Adsorbed layer on the triangular lattice, with a hard core, V₅, V₆, V₇ and V₈

The infinite triangular lattice consists of the integer points (x, y), with metric R² = x² + xy + y². Each site has an occupation n = 0 or 1, and H = Σ V nᵢnⱼ, counting each pair once, with couplings labelled by symmetry class. No two particles may form a pair of class 1, 2, 3 or 4. The particles model adatoms on the fcc hollow sites of a (111) face, ignoring any lower symmetry of the substrate.

class | R² | example | pairs per site
1 | 1 | (0,0) to (1,0) | 3
2 | 3 | (0,0) to (1,1) | 3
3 | 4 | (0,0) to (2,0) | 3
4 | 7 | (0,0) to (2,1) | 6
5 | 9 | (0,0) to (3,0) | 3
6 | 12 | (0,0) to (2,2) | 3
7 | 13 | (0,0) to (3,1) | 6
8 | 16 | (−3,0) to (1,0) | 3

Bound the least energy per site E₀ at each coverage θ from 0 to close packing, for (V₅, V₆, V₇, V₈) = (4, 3, −2, 1), (10, 3, 8, 3), (5, 3, 2, 5), (4, 2, 1, 4), (5, 2, 3, −2), (12, 8, 5, −5), (12, 9, 8, 10), (8, 6, 4, 1) and (6, 5, 4, 2).

With spatial averages θ = ⟨n⟩ and P = ⟨nᵢnⱼ⟩, the energy per site is E = 3V₅P₅ + 3V₆P₆ + 6V₇P₇ + 3V₈P₈. An inequality that holds in every state of a small cluster can be averaged over all the cluster's symmetry images. That makes it a linear constraint on these moments in any configuration, periodic or not. Below, a, b, c, … are the values on a cluster's sites, in order, and brackets give the classes of their pairs. Coexisting domains of two structures attain the chord between their points (θ, E). Kanamori's method proves a chord to be E₀ by writing E minus the chord as a sum of nonnegative terms.

For (4, 3, −2, 1), E = 12P₅ + 9P₆ − 12P₇ + 3P₈. A search of periodic cells suggests these structures, with moments (θ, P₅, P₆, P₇, P₈):
I: the empty lattice; (0, 0, 0, 0, 0); E = 0
II: particles only where 3x − y ≡ 0 mod 13 (13-site √13×√13 cell); (1/13, 0, 0, 1/26, 0); E = −6/13
III: particles only at (0,0), with periods (3,0), (0,3) (9-site 3×3 cell); (1/9, 1/9, 0, 0, 0); E = 4/3

On the 4-site cluster a (1,−1), b (−3,0), c (0,0), d (0,1) [ac, ad, cd excluded; bc in class 5; ab, bd in 7], the integer N = a−b+c+d has ⟨N⟩ = 2θ and ⟨N²⟩ = 4θ − 2P₅ − 4P₇, so N(N−1) ≥ 0 gives L₁ = θ − P₅ − 2P₇ ≥ 0.
Chord I–II is exact, as E + 6θ = 6L₁ + 18P₅ + 9P₆ + 3P₈ ≥ 0.
On the 14-site cluster a (0,−1), b (1,−1), c (2,−1), d (−1,0), e (0,0), f (1,0), g (2,0), k (−1,1), l (0,1), m (1,1), o (2,1), p (−1,2), r (0,2), s (1,2) [82 pairs excluded; ar, bs, cp, dg, ko in 5; ao, ds in 6; as, do in 7], N = a+b+c+d+e+f+g+k+l+m+o+p+r+s has ⟨N⟩ = 14θ and ⟨N²⟩ = 14θ + 10P₅ + 4P₆ + 4P₇, so (N−1)(N−2) ≥ 0 gives L₂ = 1 − 14θ + 5P₅ + 2P₆ + 2P₇ ≥ 0.
Chord II–III is exact, as E − ((105/2)θ − 9/2) = (21/2)L₁ + (9/2)L₂ + 3P₈ ≥ 0.
On (−2,0), (1,0), (0,2) [bc excluded; ab in 5; ac in 6], (b+c−a)(b+c−a−1) ≥ 0 gives L₃ = θ − P₅ − P₆ ≥ 0.
Also 1/9 − θ = (1/9)L₁ + (1/9)L₂ + (4/9)L₃ + (2/9)P₆, so III is close-packed.

So at chemical potential μ the ground state has θ = 1/13 for −6 < μ < 105/2. A linear program at fixed θ also bounds E₀, starting from the range that the one-site moment leaves each term alone (Fréchet's inequalities). The table gives its bound at the θ of II and III as larger clusters are admitted, and the worst gap there, relative to |E| = 4/3 of III.

θ | 1/13 | 1/9 | gap
each term alone (Fréchet) | −12/13 | −4/3 | 200%
plus L on ≤ 3 sites | −12/13 | −4/3 | 200%
plus L on ≤ 4 sites | −6/13 | −2/3 | 150%
plus L on ≤ 14 sites | −6/13 | 4/3 | 0

For (10, 3, 8, 3), E = 30P₅ + 9P₆ + 48P₇ + 9P₈. The candidates are:
I: θ = 0, E = 0
IV: particles only where 2x − 3y ≡ 0 mod 19 (19-site √19×√19 cell); (1/19, 0, 0, 0, 0); E = 0
V: particles only where 2x − 3y ≡ 0 mod 16 (16-site cell); (1/16, 0, 1/48, 0, 0); E = 3/16
VI: particles only at (0,0), with periods (2,2), (−2,4) (12-site 2√3×2√3 cell); (1/12, 0, 1/12, 0, 0); E = 3/4
III: θ = 1/9, E = 10/3

Chord I–IV is exact, as E = 30P₅ + 9P₆ + 48P₇ + 9P₈ ≥ 0.
On a (1,−1), b (2,−1), c (3,−1), d (0,0), e (1,0), f (2,0), g (3,0), k (−1,1), l (0,1), m (1,1), o (2,1), p (3,1), r (−1,2), s (0,2), t (1,2), u (2,2), v (−1,3), w (0,3), β (1,3) [135 pairs excluded; at, br, bu, cs, dg, dw, eβ, fv, gw, ko, lp, ru in 5; ap, av, bw, ck, cβ, du, gr, kβ, pv in 6; au, aw, bv, bβ, cr, cw, dp, dβ, gk, gv, ku, pr in 7; aβ, cv, kp in 8], N = a+b+c+d+e+f+g+k+l+m+o+p+r+s+t+u+v+w+β has ⟨N⟩ = 19θ and ⟨N²⟩ = 19θ + 24P₅ + 18P₆ + 24P₇ + 6P₈, so (N−1)(N−2) ≥ 0 gives L₄ = 1 − 19θ + 12P₅ + 9P₆ + 12P₇ + 3P₈ ≥ 0.
Chord IV–V is exact, as E − (19θ − 1) = L₄ + 18P₅ + 36P₇ + 6P₈ ≥ 0.
On a (0,−1), b (1,−1), c (2,−1), d (3,−1), e (−1,0), f (0,0), g (1,0), k (2,0), l (3,0), m (−1,1), o (0,1), p (1,1), r (2,1), s (−1,2), t (0,2), u (1,2), v (−1,3), w (0,3) [120 pairs excluded; ad, at, bu, cs, dt, ek, ev, fl, fw, kv, lw, mr in 5; ar, bv, cw, dm, eu, ls in 6; al, au, av, bw, cv, de, ds, dw, er, ew, lm, lv in 7; aw, dv, el in 8], N = a+b+c+d+e+f+g+k+l+m+o+p+r+s+t+u+v+w has ⟨N⟩ = 18θ and ⟨N²⟩ = 18θ + 24P₅ + 12P₆ + 24P₇ + 6P₈, so (N−1)(N−2) ≥ 0 gives L₅ = 1 − 18θ + 12P₅ + 6P₆ + 12P₇ + 3P₈ ≥ 0.
Chord V–VI is exact, as E − (27θ − 3/2) = (3/2)L₅ + 12P₅ + 30P₇ + (9/2)P₈ ≥ 0.
Chord VI–III is exact, as E − (93θ − 7) = 7L₂ + 5L₃ + 34P₇ + 9P₈ ≥ 0.
So θ = 1/19 for 0 < μ < 19, θ = 1/16 for 19 < μ < 27 and θ = 1/12 for 27 < μ < 93. At θ = 1/9 the linear program's bound, with Fréchet's inequalities always kept, drops from 10/3 to 2 without L₂ and 3 without L₃. No other single L matters there.

For (5, 3, 2, 5), E = 15P₅ + 9P₆ + 12P₇ + 15P₈. The candidates are:
I: θ = 0, E = 0
IV: θ = 1/19, E = 0
II: θ = 1/13, E = 6/13
VII: particles only where 4x − y ≡ 0 mod 12 (12-site cell); (1/12, 1/36, 1/36, 0, 0); E = 2/3
III: θ = 1/9, E = 5/3

Chord I–IV is exact, as E = 15P₅ + 9P₆ + 12P₇ + 15P₈ ≥ 0.
Chord IV–II is exact, as E − (19θ − 1) = L₄ + 3P₅ + 12P₈ ≥ 0.
On a (0,−1), b (1,−1), c (2,−1), d (−1,0), e (0,0), f (1,0), g (2,0), k (3,0), l (−1,1), m (0,1), o (1,1), p (2,1), r (−1,2), s (0,2), t (1,2) [91 pairs excluded; as, bt, cr, dg, ek, lp in 5; ap, dt, kr in 6; ak, at, dp, kl in 7; dk in 8], N = a+b+c+d+e+f+g+k+l+m+o+p+r+s+t has ⟨N⟩ = 15θ and ⟨N²⟩ = 15θ + 12P₅ + 6P₆ + 8P₇ + 2P₈, so (N−1)(N−2) ≥ 0 gives L₆ = 1 − 15θ + 6P₅ + 3P₆ + 4P₇ + P₈ ≥ 0.
Chord II–VII is exact, as E − (32θ − 2) = (1/2)L₄ + (3/2)L₆ + 12P₈ ≥ 0.
On a (1,−2), b (0,−1), c (1,−1), d (2,−1), e (−1,0), f (0,0), g (1,0), k (2,0), l (3,0), m (−1,1), o (0,1), p (1,1), r (2,1), s (−1,2), t (0,2), u (1,2) [100 pairs excluded; ap, bt, cu, ds, ek, fl, mr in 5; al, as, br, eu, ls in 6; ar, at, bl, bu, er, lm in 7; au, el in 8], N = a+b+c+d+e+f+g+k+l+m+o+p+r+s+t+u has ⟨N⟩ = 16θ and ⟨N²⟩ = 16θ + 14P₅ + 10P₆ + 12P₇ + 4P₈, so (N−1)(N−2) ≥ 0 gives L₇ = 1 − 16θ + 7P₅ + 5P₆ + 6P₇ + 2P₈ ≥ 0.
Chord VII–III is exact, as E − (36θ − 7/3) = (4/3)L₆ + L₇ + (2/3)P₇ + (35/3)P₈ ≥ 0.
So θ = 1/19 for 0 < μ < 19, θ = 1/13 for 19 < μ < 32 and θ = 1/12 for 32 < μ < 36.

For (4, 2, 1, 4), E = 12P₅ + 6P₆ + 6P₇ + 12P₈. The candidates are:
I: θ = 0, E = 0
IV: θ = 1/19, E = 0
II: θ = 1/13, E = 3/13
III: θ = 1/9, E = 4/3

Chord I–IV is exact, as E = 12P₅ + 6P₆ + 6P₇ + 12P₈ ≥ 0.
Chord IV–II is exact, as E − ((19/2)θ − 1/2) = (1/2)L₄ + 6P₅ + (3/2)P₆ + (21/2)P₈ ≥ 0.
Chord II–III is exact, as E − ((129/4)θ − 9/4) = (15/8)L₂ + (3/8)L₇ + (3/8)P₆ + (45/4)P₈ ≥ 0.
So θ = 1/19 for 0 < μ < 19/2 and θ = 1/13 for 19/2 < μ < 129/4.

For (5, 2, 3, −2), E = 15P₅ + 6P₆ + 18P₇ − 6P₈. The candidates are:
I: θ = 0, E = 0
VIII: particles only at (0,0), with periods (4,0), (0,4) (16-site 4×4 cell); (1/16, 0, 0, 0, 1/16); E = −3/8
III: θ = 1/9, E = 5/3

On (−3,0), (1,0) [in class 8], L₈ = ⟨b(1−a)⟩ = θ − P₈ ≥ 0.
Chord I–VIII is exact, as E + 6θ = 6L₈ + 15P₅ + 6P₆ + 18P₇ ≥ 0.
On a (2,−2), b (0,−1), c (1,−1), d (2,−1), e (3,−1), f (0,0), g (1,0), k (2,0), l (3,0), m (−1,1), o (0,1), p (1,1), r (2,1), s (−1,2), t (0,2), u (1,2), v (2,2), w (0,3), add these lines, whose means follow the arrows:
  −(c + d + e + f + g + k + l + m + o + p + r + s + t + u) → −14θ
  cu + ds + et + fl + mr → 5P₅
  em + ls → 2P₆
  as + bl + es + ew + lm + mv → 6P₇
  −(av + bw) → −2P₈
Over 60 allowed states the least sum is −1, so L₉ = 1 − 14θ + 5P₅ + 2P₆ + 6P₇ − 2P₈ ≥ 0.
Chord VIII–III is exact, as E − (42θ − 3) = 3L₉ ≥ 0.
So θ = 1/16 for −6 < μ < 42. At θ = 1/9 the linear program's bound drops from 5/3 to 1 without L₉. No other single L matters there.

For (12, 8, 5, −5), E = 36P₅ + 24P₆ + 30P₇ − 15P₈. The candidates are:
I: θ = 0, E = 0
VIII: θ = 1/16, E = −15/16
IX: particles only where 3x − y ≡ 0 mod 12 (12-site cell); (1/12, 1/36, 0, 1/72, 1/36); E = 1
III: θ = 1/9, E = 4

Chord I–VIII is exact, as E + 15θ = 15L₈ + 36P₅ + 24P₆ + 30P₇ ≥ 0.
On a (1,−1), b (0,0), c (1,0), d (4,0), e (0,1) [ab, ac, ae, bc, be, ce excluded; cd in 5; ad, de in 7; bd in 8], L₁₀ = ⟨d(1−a)(1−b)(1−c)(1−e)⟩ = θ − P₅ − 2P₇ − P₈ ≥ 0.
On a (1,−1), b (2,−1), c (3,−1), d (0,0), e (1,0), f (2,0), g (3,0), k (−1,1), l (0,1), m (1,1), o (2,1), p (−1,2), r (0,2), s (1,2), t (2,2), u (0,3) [101 pairs excluded; as, bp, bt, cr, dg, du, gu, ko, pt in 5; bu, ck, dt, gp in 6; at, au, cp, cu, gk, kt in 7], N = a+b+c+d+e+f+g+k+l+m+o+p+r+s+t+u has ⟨N⟩ = 16θ and ⟨N²⟩ = 16θ + 18P₅ + 8P₆ + 12P₇, so (N−1)(N−2) ≥ 0 gives L₁₁ = 1 − 16θ + 9P₅ + 4P₆ + 6P₇ ≥ 0.
Chord VIII–IX is exact, as E − (93θ − 27/4) = (39/8)L₉ + (21/4)L₁₀ + (15/8)L₁₁ + (27/4)P₆ ≥ 0.
Chord IX–III is exact, as E − (108θ − 8) = (5/2)L₂ + (11/2)L₉ + 4L₁₀ + 8P₆ ≥ 0.
So θ = 1/16 for −15 < μ < 93 and θ = 1/12 for 93 < μ < 108.

For (12, 9, 8, 10), E = 36P₅ + 27P₆ + 48P₇ + 30P₈. The candidates are:
I: θ = 0, E = 0
IV: θ = 1/19, E = 0
VII: θ = 1/12, E = 7/4
III: θ = 1/9, E = 4

Chord I–IV is exact, as E = 36P₅ + 27P₆ + 48P₇ + 30P₈ ≥ 0.
Chord IV–VII is exact, as E − (57θ − 3) = 3L₄ + 12P₇ + 21P₈ ≥ 0.
On a (1,−1), b (2,−1), c (3,−1), d (0,0), e (1,0), f (2,0), g (3,0), k (−1,1), l (0,1), m (1,1), o (2,1), p (3,1), r (−1,2), s (0,2), t (1,2), u (2,2), v (−1,3), w (0,3), β (1,3), add:
  −2(b + d + g + r + u + w) − 3(a + c + e + f + k + l + m + o + p + s + t + v + β) → −51θ
  3(at + cs + eβ + fv + ko + lp) + br + bu + dg + dw + gw + ru → 24P₅
  3(ap + av + ck + cβ + kβ + pv) + bw + du + gr → 21P₆
  2(au + aw + bv + bβ + cr + cw + dp + dβ + gk + gv + ku + pr) → 24P₇
  3(aβ + cv + kp) → 9P₈
Over 60 allowed states the least sum is −3, so L₁₂ = 1 − 17θ + 8P₅ + 7P₆ + 8P₇ + 3P₈ ≥ 0.
Chord VII–III is exact, as E − (81θ − 5) = 2L₆ + 3L₁₂ + 16P₇ + 19P₈ ≥ 0.
So θ = 1/19 for 0 < μ < 57 and θ = 1/12 for 57 < μ < 81.

For (8, 6, 4, 1), E = 24P₅ + 18P₆ + 24P₇ + 3P₈. The candidates are:
I: θ = 0, E = 0
IV: θ = 1/19, E = 0
VIII: θ = 1/16, E = 3/16
IX: θ = 1/12, E = 13/12
III: θ = 1/9, E = 8/3

Chord I–IV is exact, as E = 24P₅ + 18P₆ + 24P₇ + 3P₈ ≥ 0.
Chord IV–VIII is exact, as E − (19θ − 1) = L₄ + 12P₅ + 9P₆ + 12P₇ ≥ 0.
Chord VIII–IX is exact, as E − (43θ − 5/2) = (7/4)L₄ + (3/4)L₉ + (3/4)L₁₀ + (3/4)P₆ ≥ 0.
Chord IX–III is exact, as E − (57θ − 11/3) = (4/9)L₂ + (4/3)L₉ + (17/9)L₁₂ + (11/9)P₆ ≥ 0.
So θ = 1/19 for 0 < μ < 19, θ = 1/16 for 19 < μ < 43 and θ = 1/12 for 43 < μ < 57.

For (6, 5, 4, 2), E = 18P₅ + 15P₆ + 24P₇ + 6P₈. The candidates are:
I: θ = 0, E = 0
IV: θ = 1/19, E = 0
X: particles only where 4x − y ≡ 0 mod 15 (15-site cell); (1/15, 1/45, 0, 0, 0); E = 2/5
VII: θ = 1/12, E = 11/12
III: θ = 1/9, E = 2

Chord I–IV is exact, as E = 18P₅ + 15P₆ + 24P₇ + 6P₈ ≥ 0.
Chord IV–X is exact, as E − ((57/2)θ − 3/2) = (3/2)L₄ + (3/2)P₆ + 6P₇ + (3/2)P₈ ≥ 0.
Chord X–VII is not proved: E − (31θ − 22/13) = (29/26)L₄ + (15/26)L₁₂ + (12/13)P₆ + 6P₇ + (12/13)P₈ ≥ 0 falls 1/39 short, at moments (1/13, 1/26, 0, 0, 0) for which no structure was found.
On a (1,−1), b (2,−1), c (3,−1), d (−1,0), e (0,0), f (1,0), g (2,0), k (−1,1), l (0,1), m (1,1), o (2,1), p (−1,2), r (0,2), s (1,2), t (0,3) [90 pairs excluded; as, bp, cr, dg, et, ko in 5; bt, ck, ds in 6; at, cd, cp, ct, do, dt in 7], N = a+b+c+d+e+f+g+k+l+m+o+p+r+s+t has ⟨N⟩ = 15θ and ⟨N²⟩ = 15θ + 12P₅ + 6P₆ + 12P₇, so (N−1)(N−2) ≥ 0 gives L₁₃ = 1 − 15θ + 6P₅ + 3P₆ + 6P₇ ≥ 0.
Chord VII–III is exact, as E − (39θ − 7/3) = 2L₁₂ + (1/3)L₁₃ + 6P₇ ≥ 0.
So θ = 1/19 for 0 < μ < 57/2. This leaves out the structures next to an unproved chord.

The searches whose results were kept took 0.5 s, with candidate clusters and inequalities already listed.